A few dressed operators in place of all of T1 and T2: two N–H σ bonds and one lone pair of the molecule NCC(N)=NO

The molecule C₂H₇N₃O (SMILES NCC(N)=NO, with its heavy atoms numbered from the left). Bond lengths in Å: N1–H7 1.01; N1–H8 1.02. We keep 6 electrons in 5 localized RHF/6-31G orbitals, and freeze the other 42. Filled in the mean field: 1 = σ(N1–H7), 2 = σ(N1–H8), 3 = sp(N1). Empty: 4 = σ*(N1–H8), 5 = σ*(N1–H7).

H = Σ h_pq E_pq + ½ Σ (pq|rs)(E_pq E_rs − δ_qr E_ps), where E_pq = a_p†a_q + b_p†b_q, and a and b annihilate up and down electrons. Our bounds are for this finite model, defined by these rounded integrals, with h_pq = h_qp, (pq|rs) = (qp|rs) = (rs|pq) and all others zero. Repulsion integrals under 10 were replaced by their mean field. All energies are in millihartree.
h11 = −3521, h22 = −3517, h33 = −3222, h44 = −2455, h55 = −2451, h12 = −220, h13 = −113, h14 = −24, h15 = −517, h23 = −117, h24 = −516, h25 = −22, h34 = 2, h35 = 2, h45 = 15
(11|11) = 755, (11|22) = 481, (11|33) = 525, (11|44) = 459, (11|55) = 678, (22|22) = 754, (22|33) = 524, (22|44) = 677, (22|55) = 457, (33|33) = 715, (33|44) = 499, (33|55) = 498, (44|44) = 664, (44|55) = 437, (55|55) = 667
(12|12) = 25, (13|13) = 38, (14|14) = 22, (15|15) = 172, (23|23) = 38, (24|24) = 173, (25|25) = 22, (34|34) = 29, (35|35) = 29, (45|45) = 19
(11|12) = 28, (11|13) = 15, (11|15) = 47, (11|23) = −14, (11|24) = 120, (11|25) = 30, (11|34) = −23, (11|35) = 29, (22|12) = 28, (22|13) = −14, (22|14) = 30, (22|15) = 120, (22|23) = 15, (22|24) = 45, (22|34) = 29, (22|35) = −23, (33|13) = 38, (33|14) = −13, (33|15) = 138, (33|23) = 37, (33|24) = 138, (33|25) = −13, (33|45) = −28, (44|12) = 17, (44|14) = 23, (44|15) = 116, (44|24) = 10, (44|34) = 22, (44|35) = −14, (55|12) = 17, (55|15) = 10, (55|24) = 116, (55|25) = 22, (55|34) = −15, (55|35) = 22
(12|14) = 20, (12|15) = 11, (12|24) = 11, (12|25) = 19, (12|45) = 17, (13|15) = 14, (13|35) = 25, (14|25) = 16, (14|45) = 18, (15|24) = 59, (23|24) = 14, (23|34) = 25, (25|45) = 18

Can we bound the energy E of the lowest singlet to within 0.15 with a few well-chosen sums of cubic operators? The variational 2-RDM (two-electron reduced density matrix) lower bound, or bootstrap, is a semidefinite program. Its unknowns are the one- and two-body moments (expectation values), and it minimizes ⟨H⟩ under conditions that the true state meets. The moments that it finds, the minimizer, need not be those of any state. They can be taken real, and averaged over spin rotations. We start with the sum rules ⟨N⟩ = 6, ⟨E_pq N⟩ = 6⟨E_pq⟩ and ⟨S²⟩ = 0, and with ⟨O†O⟩ ≥ 0 for every O that removes two electrons (the P condition), adds two (Q) or moves one (G). The three-index conditions T1 and T2 are large, so we impose them only on a few chosen operators, such as eigenvectors of their matrices at the current minimizer. Each can give a separate inequality, or a row of a small matrix, which covers their combinations too. At each step we try further conditions, shortlist them by their results, and from that list keep the cheapest that meets the target, or else the cheapest that gains at least three quarters as much as the best.

For orbital 1, say, α1 = a1†a1, β1 = b1†b1, α1′ = 1 − α1, n1 = E11, m1 = 2 − n1, S1 is its spin, and z1 and d1 project on zero and double occupation. A configuration lists the number of electrons in each orbital. The upper bound comes from a trial state, here the lowest singlet eigenvector, at −12415.327. Its main configurations, with their weights rounded down, are 22200 98.0%, 20220 0.81%, 02202 0.80%, 11211 0.19%, 22020 0.02%, 22002 0.02%. Numbers are computed in floating point unless they are called proved. Proved bounds are rounded outwards. Unproved energies and gains can be off by 1 in their last digit, as we round them so that they add up. Working uses the printed numbers, an expectation value given without working uses the unrounded moments, and a 0 may be a small number rounded.

Step 1. P, Q and G give −12416.764, which leaves a gap of 1.437. We show a few of the moments, rounded, in units of 10⁻⁴. We mostly pick ones that differ a lot from the trial state's, or that a test below depends on.
moment | meaning | trial state | minimizer
d4 | σ*(N1–H8) doubly occupied | 88 | 96
m1m2 | holes in σ(N1–H7) times holes in σ(N1–H8) | 25 | 52
m1n4 | holes in σ(N1–H7) times electrons in σ*(N1–H8) | 28 | 61
m2n5 | holes in σ(N1–H8) times electrons in σ*(N1–H7) | 28 | 61
n4n5 | electrons in σ*(N1–H8) times electrons in σ*(N1–H7) | 23 | 71
E42² | a pair from σ(N1–H8) to σ*(N1–H8) | −1810 | −1873
E51² | a pair from σ(N1–H7) to σ*(N1–H7) | −1797 | −1860
Against the trial state, the minimizer changes the terms of H that move no electrons by +1.89. Among the others, it saves most on moving a pair from σ(N1–H8) to σ*(N1–H8) (−1.09), then a pair from σ(N1–H7) to σ*(N1–H7) (−1.08), then two electrons from σ(N1–H7) and σ(N1–H8) to σ*(N1–H8) and σ*(N1–H7) (−0.33).
With K = n4 + n5 electrons excited, ⟨K(K − 1)⟩/⟨K⟩ would be 1 for double excitations alone. It is 1.02 in the trial state and 1.27 in the minimizer, whose excitations come in larger bunches.

Erdahl's T1 condition is ⟨O†O + OO†⟩ ≥ 0 for any sum O of products of three annihilators. The three-body terms cancel. T2 is like T1, but for products of a creator followed by two annihilators.
We count one eigenvector for each spin multiplet, and mark the quartets with a star. T1's lowest eigenvalues are −9.4, −9.2, −8.9, −7.5, −6.3, −5.0, −4.8. T2's lowest eigenvalues are −19, −18, −16, −16, −15, −15, −12. The lowest eigenvector of T2 begins 0.31 b4†b5b1 + 0.30 b5†b4b2 + 0.29 a4†a5b1 + 0.28 a5†a4b2 + 0.25 a5†b5a4. These terms carry 41% of its weight, and on their own give ⟨O†O + OO†⟩ = 5, so the small terms are what makes it negative.

To find the numbered tests, we scan thousands of simple three-index inequalities at the minimizer, and pick a few that it breaks, favouring short ones with a large estimated gain.

(1) This tests the amplitude for moving two electrons from σ(N1–H7) and σ*(N1–H8) to σ(N1–H8) and σ*(N1–H7) with the T2 operators u = b4†a2a4, v = b4†a1a5 and w = b5†a1a4, writing (u,v) for ⟨u†v + vu†⟩.
(u,u) = ⟨α2α4β4′ + α2′α4′β4⟩ = ⟨½ n4 − d4 + ⅔ S2·S4⟩ = ½(207) − 96 + ⅔(−9) = 1.5
(v,v) = ⟨α1β4′α5 + α1′β4α5′⟩ = ⟨½ n5 + ¼ m1n4 − ¼ m1n5 − ¼ n4n5 + ⅓ S1·S4 + ⅓ S1·S5 + ⅓ S4·S5⟩ = ½(205) + ¼(61) − ¼(376) − ¼(71) + ⅓(7) + ⅓(−9) + ⅓(−9) ≈ 2.3
(w,w) = ⟨α1α4β5′ + α1′α4′β5⟩ = ⟨½ n4 − ¼ m1n4 + ¼ m1n5 − ¼ n4n5 + ⅓ S1·S4 + ⅓ S1·S5 + ⅓ S4·S5⟩ = ½(207) − ¼(61) + ¼(376) − ¼(71) + ⅓(7) + ⅓(−9) + ⅓(−9) ≈ 161
(u,v) = ⟨a1†a5†a4a2⟩ = ⟨⅙ E12E54 − ⅙ E52E14⟩ = ⅙(−13) − ⅙(−11) ≈ −0.3
(u,w) = ⟨−a2†b5†b4a1⟩ = ⟨−⅓ E21E54 − ⅙ E51E24⟩ = −⅓(−157) − ⅙(145) ≈ 28.2
(v,w) = ⟨−a5†b5†b4a4⟩ = ⟨−½ E54²⟩ = −½(47) = −23.5
For O = 5u − 3v − w, (O,O) = 25(1.5) + 9(2.3) + 161 − 30(−0.3) − 10(28.2) + 6(−23.5) ≈ −195, which is impossible. The trial state gives 22.6.

T2′ extends T2 by letting each of its two squares add its own single annihilators, on any of the same orbitals, to O. Three sets in braces give the orbitals for each of O's three factors. Eigenvectors halfway to the trial state are taken at the mean of its moments and the minimizer's. Hastings's perturbative operators are [T, a_p] for empty p and [T†, a_p] for filled p, where T = ½ Σ (pi|qj) E_pi E_qj/(ε_i + ε_j − ε_p − ε_q), over filled i, j and empty p, q, has the double excitations of first-order perturbation theory, and ε is the diagonal of the Fock matrix.
A condition's cost is its number of Lagrange multipliers: one for an equation or inequality, and r(r + 1)/2 for each spin block with r rows, which makes 1000 for P, Q and G. Its gain is the rise in the bound when we add it and solve again.
To search for good orbitals for a type of condition, we estimate the gains of many choices, solve with up to three of the most promising, and list the best. Other candidates may just take the orbitals of a numbered test. In all we solve with 13 conditions, and list 12.
condition | cost | gain
lowest T1 eigenvector | 1 | 0.180
(1) alone | 1 | 0.453
5 lowest T1 eigenvectors as separate inequalities | 5 | 0.424
5 lowest T2 eigenvectors as separate inequalities | 5 | 0.692
10 lowest T2 eigenvectors as separate inequalities | 10 | 0.736
5 lowest T1 eigenvectors as one matrix | 15 | 0.584
5 lowest T2 eigenvectors as one matrix | 15 | 0.759
5 lowest T2 eigenvectors halfway to the trial state as one matrix | 15 | 0.863
T1 on {1,2}{4,5}{4,5} | 39 | 0.368
10 lowest T1 eigenvectors as one matrix | 55 | 0.759
T2′ on the commutators [H, a_p] | 120 | 0.000
T2′ on the perturbative operators | 120 | 0.081
We keep the 5 lowest T2 eigenvectors as separate inequalities, and the gap falls to 0.745.

Step 2.
moment | meaning | trial state | minimizer
m1n5 | holes in σ(N1–H7) times electrons in σ*(N1–H7) | 350 | 364
n4n5 | electrons in σ*(N1–H8) times electrons in σ*(N1–H7) | 23 | 46
S2·S5 | spin correlation of σ(N1–H8) and σ*(N1–H7) | 5 | 8
E42² | a pair from σ(N1–H8) to σ*(N1–H8) | −1810 | −1840
E51² | a pair from σ(N1–H7) to σ*(N1–H7) | −1797 | −1826

T1's lowest eigenvalues are −8.6, −8.3, −6.1, −5.3, −4.1, −3.5, −2.2. T2's lowest eigenvalues are −17, −15, −14, −13, −11, −10, −9.9. The lowest eigenvector of T2 begins 0.39 a4†b5a1 − 0.28 a1†a4b1 + 0.28 b4†b5b1 − 0.24 a4†b4a4 + 0.24 a2†b5a1. These terms carry 42% of its weight, and on their own give ⟨O†O + OO†⟩ = 5.

(2) This tests a diagonal element of T2 on σ(N1–H7), σ(N1–H8) and σ*(N1–H7), with u = E25a1.
(u,u) = ⟨m1 − ½ m1m2 − ½ m1n5 + ½ m2n5 − 2 S2·S5⟩ = 190 − ½(36) − ½(364) + ½(39) − 2(8) = −6.5, which is impossible. The trial state gives 4.2. Mixing in 6.5/10.7 ≈ 61% of the trial state would repair it, so alone it can close at most that much of the gap.

We solve with 11 conditions, and list 10.
condition | cost | gain
lowest T1 eigenvector | 1 | 0.086
lowest T2 eigenvector | 1 | 0.156
(2) alone | 1 | 0.022
5 lowest T1 eigenvectors as separate inequalities | 5 | 0.183
5 lowest T2 eigenvectors as separate inequalities | 5 | 0.188
9 lowest T1 eigenvectors as separate inequalities | 9 | 0.195
5 lowest T1 eigenvectors as one matrix | 15 | 0.211
5 lowest T2 eigenvectors as one matrix | 15 | 0.221
T2 on {2,4}†{5}{1,5} | 24 | 0.042
5 lowest T2 eigenvectors in one matrix with those kept | 55 | 0.284
We keep the 5 lowest T2 eigenvectors as one matrix, and the gap falls to 0.524.

Step 3.
moment | meaning | trial state | minimizer
m2n4 | holes in σ(N1–H8) times electrons in σ*(N1–H8) | 355 | 368
m3n4 | holes in sp(N1) times electrons in σ*(N1–H8) | 14 | 24
n4n5 | electrons in σ*(N1–H8) times electrons in σ*(N1–H7) | 23 | 36
E42² | a pair from σ(N1–H8) to σ*(N1–H8) | −1810 | −1842
E52E14 | electrons from σ(N1–H8) to σ*(N1–H7) and from σ*(N1–H8) to σ(N1–H7) | 0 | −5

T1's lowest eigenvalues are −5.8, −4.4, −3.8, −3.2, −2.8, −1.6, −1.2. T2's lowest eigenvalues are −8.3, −7.1, −6.6, −6.3, −6.1, −5.9*, −5.7. The lowest eigenvector of T2 begins 0.39 a5†b5a4 − 0.35 a5†a4b2 + 0.29 a5†b4a2 − 0.24 a5†a5b4 + 0.21 a2†a5b1. These terms carry 46% of its weight, and on their own give ⟨O†O + OO†⟩ = 11.

(3) This tests the amplitude for moving two electrons from σ(N1–H8) and σ*(N1–H8) to σ(N1–H7) and σ*(N1–H7) with the T2 operators u = b1†a2a4 and v = b4†a4a5.
(u,u) = ⟨β1′α2α4 + β1α2′α4′⟩ = ⟨½ m2 − ¼ m1m2 + ¼ m1n4 − ¼ m2n4 + ⅓ S1·S2 + ⅓ S1·S4 + ⅓ S2·S4⟩ = ½(193) − ¼(27) + ¼(30) − ¼(368) + ⅓(−9) + ⅓(4) + ⅓(−10) = 0.25
(v,v) = ⟨α4β4′α5 + α4′β4α5′⟩ = ⟨½ n4 − d4 + ⅔ S4·S5⟩ = ½(202) − 92 + ⅔(−7) ≈ 4.3
(u,v) = ⟨a5†b1†b4a2⟩ = ⟨⅙ E12E54 + ⅓ E52E14⟩ = ⅙(−9) + ⅓(−5) ≈ −3.2
For O = 2u + v, (O,O) = 4(0.25) + 4.3 + 4(−3.2) = −7.5, which is impossible. The trial state gives 0.7.

condition | cost | gain
lowest T1 eigenvector | 1 | 0.042
(3) with any coefficients | 3 | 0.020
5 lowest T1 eigenvectors as separate inequalities | 5 | 0.127
5 lowest T2 eigenvectors as separate inequalities | 5 | 0.106
5 lowest T2 eigenvectors halfway to the trial state as one matrix | 11 | 0.127
5 lowest T1 eigenvectors as one matrix | 15 | 0.151
5 lowest T1 eigenvectors halfway to the trial state as one matrix | 15 | 0.170
5 lowest T2 eigenvectors as one matrix | 15 | 0.129
5 lowest T2 eigenvectors in one matrix with those kept | 120 | 0.271
T2′ on the commutators [H, a_p] | 120 | 0.000
We keep the 5 lowest T2 eigenvectors in one matrix with those kept, and the gap falls to 0.253.

Step 4.
moment | meaning | trial state | minimizer
m1n5 | holes in σ(N1–H7) times electrons in σ*(N1–H7) | 350 | 356
m3n5 | holes in sp(N1) times electrons in σ*(N1–H7) | 13 | 20
n4n5 | electrons in σ*(N1–H8) times electrons in σ*(N1–H7) | 23 | 29
E31² | a pair from σ(N1–H7) to sp(N1) | 33 | 36
E42² | a pair from σ(N1–H8) to σ*(N1–H8) | −1810 | −1824
Against the trial state, the minimizer changes the terms of H that move no electrons by +0.526. Among the others, it saves most on moving a pair from σ(N1–H8) to σ*(N1–H8) (−0.251), then a pair from σ(N1–H7) to σ*(N1–H7) (−0.247), then two electrons from σ(N1–H7) and σ(N1–H8) to σ*(N1–H8) and σ*(N1–H7) (−0.092).

T1's lowest eigenvalues are −2.1, −2.0, −1.4, −1.2, −0.6, −0.6, −0.3. T2's lowest eigenvalues are −3.5, −3.1, −2.9, −2.5, −2.4, −2.3, −2.3. The lowest eigenvector of T2 begins 0.35 a1†b4a3 + 0.26 a1†b4a2 − 0.26 a3†a2b1 − 0.24 a1†b1a1 + 0.19 a3†b2a1. These terms carry 35% of its weight, and on their own give ⟨O†O + OO†⟩ = 574.

(4) This tests the amplitude for moving a pair from σ(N1–H7) to sp(N1) with the T1 operators u = a1b1a5, v = a1b2a4 and w = a3b3a5.
(u,u) = ⟨α1β1α5 + α1′β1′α5′⟩ = ⟨½ n5 + z1 − ½ m1n5⟩ = 4
(v,v) = ⟨α1β2α4 + α1′β2′α4′⟩ = ⟨½ n4 + ¼ m1m2 − ¼ m1n4 − ¼ m2n4 − ⅓ S1·S2 + ⅓ S1·S4 − ⅓ S2·S4⟩ = 17
(w,w) = ⟨α3β3α5 + α3′β3′α5′⟩ = ⟨½ n5 + z3 − ½ m3n5⟩ = 95
(u,v) = ⟨a5†b1†b2a4⟩ = ⟨⅓ E12E54 + ⅙ E52E14⟩ = −4
(u,w) = ⟨a3†b3†b1a1⟩ = ⟨½ E31²⟩ = 18
(v,w) = 0
For O = 16u + 4v − 3w, (O,O) = 256(4) + 16(17) + 9(95) + 128(−4) − 96(18) − 24(0) = −89, which is impossible. The trial state gives 88.

condition | cost | gain
lowest T1 eigenvector | 1 | 0.038
lowest T2 eigenvector | 1 | 0.043
5 lowest T1 eigenvectors as separate inequalities | 5 | 0.060
5 lowest T2 eigenvectors as separate inequalities | 5 | 0.061
(4) with any coefficients | 6 | 0.002
8 lowest T1 eigenvectors as separate inequalities | 8 | 0.060
5 lowest T1 eigenvectors as one matrix | 15 | 0.071
5 lowest T2 eigenvectors as one matrix | 15 | 0.066
T2 on {2,3}†{5}{2,3} | 46 | 0.000
5 lowest T2 eigenvectors in one matrix with those kept | 210 | 0.090
We keep the 5 lowest T1 eigenvectors as one matrix, and the gap falls to 0.182.

Step 5. The unit is now 10⁻⁵.
moment | meaning | trial state | minimizer
z2 | σ(N1–H8) empty | 836 | 844
S1·S2 | spin correlation of σ(N1–H7) and σ(N1–H8) | −104 | −115
S4·S5 | spin correlation of σ*(N1–H8) and σ*(N1–H7) | −90 | −100
E42² | a pair from σ(N1–H8) to σ*(N1–H8) | −18099 | −18205
E41E52 | electrons from σ(N1–H7) to σ*(N1–H8) and from σ(N1–H8) to σ*(N1–H7) | 285 | −96

T1's lowest eigenvalues are −8.1, −7.1, −6.5, −4.9, −3.9, −2.5, −1.9. T2's lowest eigenvalues are −15, −14, −13, −13, −12, −11, −11. The lowest eigenvector of T2 begins 0.28 b1†b4b3 − 0.26 a1†a4b1 − 0.21 b4†b4b2 − 0.21 a4†b4a1 + 0.20 b1†b5b1. These terms carry 27% of its weight, and on their own give ⟨O†O + OO†⟩ = 4021.

(5) This tests the amplitude for moving an electron from σ(N1–H8) to sp(N1) with the T2 operators u = b2†a1a2, v = b5†a1a5 and w = b2†a1a3.
(u,u) = ⟨α1α2β2′ + α1′α2′β2⟩ = ⟨½ m2 − z2 + ⅔ S1·S2⟩ = 36
(v,v) = ⟨α1α5β5′ + α1′α5′β5⟩ = ⟨½ n5 − d5 + ⅔ S1·S5⟩ = 32
(w,w) = ⟨α1β2′α3 + α1′β2α3′⟩ = ⟨½ m2 − ¼ m1m2 + ¼ m1m3 − ¼ m2m3 + ⅓ S1·S2 + ⅓ S1·S3 + ⅓ S2·S3⟩ = 857
(u,v) = ⟨−a2†b5†b2a5⟩ = ⟨⅔ S2·S5⟩ = 34
(u,w) = ⟨−a3†a2α1′ + a3†a2β2′⟩ = ⟨½ E32m2 − ⅙ E32m1 − ⅙ E31E12⟩ = 73
(v,w) = ⟨−a3†b5†b2a5⟩ = ⟨−⅙ E32n5 − ⅓ E52E35⟩ = 0
For O = 11u − 11v − w, (O,O) = 121(36) + 121(32) + 857 − 242(34) − 22(73) + 22(0) = −749, which is impossible. The trial state gives 298. So alone it can close at most 749/1047 ≈ 72% of the gap.

condition | cost | gain
lowest T1 eigenvector | 1 | 0.010
lowest T2 eigenvector | 1 | 0.020
(5) alone | 1 | 0.003
5 lowest T1 eigenvectors as separate inequalities | 5 | 0.021
5 lowest T2 eigenvectors as separate inequalities | 5 | 0.026
5 lowest T1 eigenvectors as one matrix | 15 | 0.024
5 lowest T2 eigenvectors as one matrix | 15 | 0.027
T2 on {2,5}†{5}{1,4} | 46 | 0.000
5 lowest T1 eigenvectors in one matrix with those kept | 55 | 0.033
5 lowest T2 eigenvectors in one matrix with those kept | 210 | 0.043
We keep the 5 lowest T1 eigenvectors in one matrix with those kept, and the gap falls to 0.149.

These five additions cost 210, and meet the target. Leaving out each addition in turn would lose 0.000, 0.000, 0.133, 0.000 and 0.033. So step 2's addition, the costliest that the target can spare, could now be dropped, which would save 15 and leave a gap of 0.149. For comparison, P, Q and G would leave 0.206 with all of T1 at a cost of 875, or 0.007 with all of T2′ at a cost of 10455.

For the conditions that we kept, the Lagrange multipliers write H as a constant plus terms with nonnegative expectation values (a sum-of-squares certificate, too long to print). Rounding them and the trial state, checking in exact arithmetic and rounding the result outwards proves −12415.476 ≤ E ≤ −12415.326.
Evaluating the certificate in the trial state shows where the remaining gap is, rounded so as to add up: 0.007 in P, 0.019 in Q, 0.052 in G, 0.043 in step 3's addition, 0.003 in step 4's addition and 0.025 in step 5's addition. The other conditions have under 0.001 each.